First hole band in a continuum model of alternately twisted trilayer MoS₂ at 3.7°

Take a moiré period of 4.9 nm and a mass of 0.55 mₑ, rounded so that a wave p = (h, j), in reciprocal vectors 60° apart, costs 152|p|² = 152(h² + hj + j²) meV. Summing over g = (1, 0), (−1, 1), (0, −1), and with illustrative couplings, one valley's holes see −42 Σ cos(g·r + 50°) in layer 1, −84 Σ cos(g·r − 50°) in layer 2 and −42 Σ cos(g·r + 50°) in layer 3. Tunnelling out of layer 2 multiplies by −6 Σ exp(iq·r), over q = (−1/3, −1/3), (2/3, −1/3), (−1/3, 2/3). Bloch vector k has p = k + G + K in layers 1 and 3 and k + G − K in layer 2, with K = (1/3, 1/3). G is any reciprocal vector. With bands E₁(k) ≤ E₂(k) ≤ …, bound the first one's width W and the gap Δ = min E₂ − max E₁, and test whether the band is topological.

Bounds not marked as approximate are rounded outwards (lower ones down, upper ones up), scaled squared distances up and margins down. Percentages and bounds on W and Δ come from the printed numbers.

The potential is at least −162 and the tunnelling at most 25.5 in norm, so H ≥ 152|p|² − 187.5. Using that on the waves beyond a cutoff, in the Schur complement, gives a lower matrix to set against Ritz's. At Γ and ±K, combine each wave with its turns by 120°, which takes (1, 0) to (−1, 1), and by 240°, weighted by 1, ωᵐ and ω²ᵐ, with ω = exp(2πi/3). H conserves this rotation index m, and the waves with |p|² ≤ 1/3 give these small matrices:

k | m | layer: diagonal entry | size of coupling | lowest level ≤ | with more waves
Γ | 0 | 1: 152/3 − 42 cos 50° ≈ 23.67; 2: 152/3 − 84 cos 50° ≈ −3.33; 3: 152/3 − 42 cos 50° ≈ 23.67 | 12, 12 | −11.5 | [−33.3, −33.2]
Γ | 1 | 1: 152/3 − 42 cos 170° ≈ 92.03; 2: 152/3 − 84 cos 170° ≈ 133.39; 3: 152/3 − 42 cos 170° ≈ 92.03 | 6, 6 | 90.4 | [61.4, 61.5]
Γ | 2 | 1: 152/3 − 42 cos 290° ≈ 36.30; 2: 152/3 − 84 cos 290° ≈ 21.94; 3: 152/3 − 42 cos 290° ≈ 36.30 | 6, 6 | 18.1 | [7.6, 7.7]
K | 0 | 1: 152/3 − 42 cos 50° ≈ 23.67; 2: 0; 3: 152/3 − 42 cos 50° ≈ 23.67 | 6√3, 6√3 | −7.0 | [−49.5, −49.4]
K | 1 | 1: 152/3 − 42 cos 290° ≈ 36.302; 3: 152/3 − 42 cos 290° ≈ 36.302 | 0 | 36.4 | [31.4, 31.5]
K | 2 | 1: 152/3 − 42 cos 170° ≈ 92.03; 3: 152/3 − 42 cos 170° ≈ 92.03 | 0 | 92.1 | [70.3, 70.4]
−K | 0 | 1: 0; 2: 152/3 − 84 cos 50° ≈ −3.33; 3: 0 | 6√3, 6√3 | −16.4 | [−37.9, −37.8]
−K | 1 | 2: 152/3 − 84 cos 290° ≈ 21.94 | – | 22.0 | [8.9, 9.0]
−K | 2 | 2: 152/3 − 84 cos 170° ≈ 133.39 | – | 133.4 | [70.5, 70.6]

In the whole zone |k| ≤ 1/√3, and one lower matrix serves for all levels below 19 if the omitted waves lie higher:

waves | omitted waves at least | upper − lower for E₁ and E₂ at the corners
36 | 152(√(13/3) − 1/√3)² − 187.5 ≈ 156 | up to about 7.1
63 | 152(√(19/3) − 1/√3)² − 187.5 ≈ 384 | up to about 0.25
108 | 152(√(31/3) − 1/√3)² − 187.5 ≈ 870 | up to about 0.0050

The rotations and a mirror with complex conjugation leave 1/6 of the zone, a triangle with corners Γ = (0, 0), K′ = (2/3, −1/3) and K = (1/3, 1/3) (K′ is equivalent to −K). Cut it into cells, and let μ ≤ E₁ be the lower matrix's least eigenvalue. For any point c, μ − 152|k − c|² is concave in k, so its least value at the corners bounds the whole cell. With rounded entries, four triangles give E₁ ≥ −54.2:

corners | μ there | c | 152 × squared distance to c | least difference
Γ, (1/3, −1/6), (1/6, 1/6) | −33.3, −37.5, −42.5 | (0.22, 0.07) | 10.5, 6.4, 1.1 | −43.9
(1/6, 1/6), (1/3, −1/6), K | −42.5, −37.5, −49.5 | (0.33, 0.16) | 3.9, 16.1, 4.7 | −54.2
(1/3, −1/6), (1/2, 0), K | −37.5, −43.2, −49.5 | (0.33, 0.16) | 16.1, 4.2, 4.7 | −54.2
(1/3, −1/6), K′, (1/2, 0) | −37.5, −37.9, −43.2 | (0.51, −0.1) | 7.3, 6.5, 1.4 | −44.8

From above, freeze each cell's lowest state at its centre. Its energy is convex in k, so the corners prove E₁ ≤ −25.2:

corners | frozen state's energy there
Γ, (1/3, −1/6), (1/6, 1/6) | −27.0, −32.6, −36.5
(1/6, 1/6), (1/3, −1/6), K | −41.6, −25.2, −43.9
(1/3, −1/6), (1/2, 0), K | −25.8, −42.4, −43.3
(1/3, −1/6), K′, (1/2, 0) | −33.6, −32.6, −37.3

E₂ is bounded from below like E₁, after adding to the lower matrix a large multiple of the projector on the centre's lowest state, which has rank one. Conversely, E₁ ≤ −49.446 at K, E₁ ≥ −33.255 at Γ and E₂ ≤ −13.620 at K′, so Δ ≤ 19.635 and W ≥ 16.191. The slack is the distance to that, as a share of it. Now bisect the worst cell repeatedly, each half keeping its parent's bound if that is better. Here the corner values and distances aren't rounded.

triangles, at most | min E₁ ≥ | max E₁ ≤ | min E₂ ≥ | W ≤ | slack | time
4 | −53.9 | −25.2 | −13.7 | 28.7 | 77% | 0.4 s
16 | −49.48 | −32.73 | −13.63 | 16.75 | 3.5% | 1.7 s
64 | −49.473 | −33.253 | −13.621 | 16.220 | 0.18% | 2.5 s

So 16.191 ≤ W ≤ 16.220 and 19.632 ≤ Δ ≤ 19.635 meV. The band is isolated, with Δ/W ≥ 1.2, and has m = 0, 0 and 0 at Γ, K and −K. Up to sign, their sum is the Chern number modulo 3, so that is a multiple of 3, perhaps zero.

As the bias (half of which is added to layer 1, and half taken from the last layer) varies from its 0 meV, these are the lowest state's m and the least margin by which it lies below the next:

bias | Γ | K | −K
0 | 0, by 40 | 0, by 66 | 0, by 24
5 | 0, by 40 | 0, by 65 | 0, by 24
15 | 0, by 40 | 0, by 61 | 0, by 22
40 | 0, by 37 | 0, by 50 | 0, by 22
80 | 0, by 27 | 0, by 34 | 0, by 33